Temple and Lehmann bounds for the Cornell potential for charmonium in the s wave

In the continuum in three dimensions, H = −0.625∇² + V(r), in GeV and GeV⁻¹, for two quarks of mass 1.6, with V(r) = −0.4/r + 0.15r. Bound the lowest level E with ℓ = 0, using N-term polynomials in r times r e^(−0.7r) or in r² times r e^(−0.15r²) as reduced radial functions. Errors are relative to the kinetic energy.

Bounds are rounded outwards (lower ones down, upper ones up), and Temple's parameter ρ is rounded down. Errors and the gap come from the printed numbers.

Temple's bound, E ≥ ⟨H⟩ − σ²/(ρ − ⟨H⟩) with σ² = ⟨H²⟩ − ⟨H⟩², follows from (H − E)(H − ρ) ≥ 0. It needs a ρ above ⟨H⟩ and no higher than the rest of this sector's spectrum. Interval arithmetic shows V ≥ 1.0378 − 0.00769921875/sinh²(0.25r) − 1.304296875 sech²(0.25r). That Pöschl–Teller potential, a constant plus 0.625[α²s(s − 1)/sinh²(αr) − α²b(b + 1) sech²(αr)] with α = 0.25, s = 0.73 and b = 5.3, adds 0.625[−α²(b − s − 2n)²] to that constant for n nodes. It therefore has its second level at 1.0378 + 0.625[−(0.25·2.57)²] ≈ 0.7798, so take ρ = 0.77. For reference, node counting gives 0.32975307 < E < 0.32975308, with a kinetic energy near 0.287. The tables give the N-term Ritz upper bound, that state's variance and Temple bound, and Lehmann's lower bound. Brackets give errors from the middle of the node count's interval.

For u = r e^(−0.7r), Hu/u = 0.475/r − 0.30625 + 0.15r. ⟨1/r⟩ = 0.7 and ⟨r⟩ = 15/7 ≈ 2.14286, so ⟨H⟩ ≈ 0.347679. The square is 0.225625/r² − 0.2909375/r + 0.2362890625 − 0.091875r + 0.0225r², so ⟨H²⟩ ≈ 0.221113 − 0.203656 + 0.236289 − 0.196875 + 0.137755 ≈ 0.19463 and σ² ≈ 0.07375. Temple subtracts 0.07375/0.4223 ≈ 0.1746.
With u normalized and ru added, the matrices of 1, H and H² are S ≈ [[1, 2.14286], [2.14286, 6.12245]], H ≈ [[0.347679, 0.737117], [0.737117, 3.04774]] and G ≈ [[0.194625, 0.105629], [0.105629, 2.33481]]. From the unrounded entries, Ritz's equation is λ² − 1.31798λ + 0.337311 ≈ 0. Lehmann's bound, the best Temple bound in the span, is the root below ρ of det(G − ρH − λ(H − ρS)), here λ² − 5.53173λ + 1.64066 ≈ 0.
N | Ritz | its σ² | its Temple bound | Lehmann
1 | 0.348 (6.4%) | 0.0737 | 0.173 (55%) | 0.173 (55%)
2 | 0.348 (6.4%) | 0.0688 | 0.184 (51%) | 0.314 (5.5%)
3 | 0.3326 (0.99%) | 0.00504 | 0.3210 (3.0%) | 0.3278 (0.68%)
4 | 0.32998 (0.079%) | 0.002632 | 0.3239 (2.0%) | 0.3285 (0.44%)
6 | 0.329813 (0.021%) | 0.000400 | 0.32890 (0.30%) | 0.32955 (0.071%)
8 | 0.3297548 (0.00060%) | 0.0000475 | 0.32964 (0.039%) | 0.329734 (0.0066%)
At N = 8 (60 ms), the Ritz state's innermost 1% of probability carries 86% of σ², and its outermost 1% carries 2%. The node count's ρ = 0.834 would take Lehmann's bound to 0.3297515 (0.00055%).

For u = r e^(−0.15r²), Hu/u = −0.4/r + 0.5625 + 0.15r − 0.05625r². ⟨1/r⟩ = √30/(5√π) ≈ 0.618039, ⟨r⟩ = 2√30/(3√π) ≈ 2.06013 and ⟨r²⟩ = 5, so ⟨H⟩ ≈ 0.343054. The square is 0.16/r² − 0.45/r + 0.19640625 + 0.21375r − 0.04078125r² − 0.016875r³ + 0.0031640625r⁴, so ⟨H²⟩ ≈ 0.09600 − 0.27812 + 0.19641 + 0.44035 − 0.20391 − 0.23176 + 0.13184 ≈ 0.15081 and σ² ≈ 0.03312. Temple subtracts 0.03312/0.4269 ≈ 0.07758.
Adding r²u gives S ≈ [[1, 5], [5, 41.6667]], H ≈ [[0.343054, 1.70483], [1.70483, 23.7014]] and G ≈ [[0.150807, 0.664048], [0.664048, 17.896]]. From the unrounded entries, Ritz's equation is λ² − 1.25682λ + 0.313464 ≈ 0. Lehmann's is λ² − 1.64381λ + 0.372045 ≈ 0.
N | Ritz | its σ² | its Temple bound | Lehmann
1 | 0.3431 (4.7%) | 0.0331 | 0.265 (23%) | 0.265 (23%)
2 | 0.3431 (4.7%) | 0.03295 | 0.265 (23%) | 0.271 (20%)
3 | 0.3343 (1.6%) | 0.0253 | 0.276 (19%) | 0.292 (13%)
4 | 0.3334 (1.3%) | 0.0244 | 0.277 (18%) | 0.293 (13%)
6 | 0.3317 (0.68%) | 0.0211 | 0.283 (16%) | 0.299 (11%)
8 | 0.3311 (0.47%) | 0.0190 | 0.287 (15%) | 0.301 (10%)
At N = 8 (80 ms), the Ritz state's innermost 1% of probability carries 82% of σ², and its outermost 1% carries 2%.

With ρ = 0.77, the tables give at best 0.329734 ≤ E ≤ 0.3297548, a gap of 0.0072%.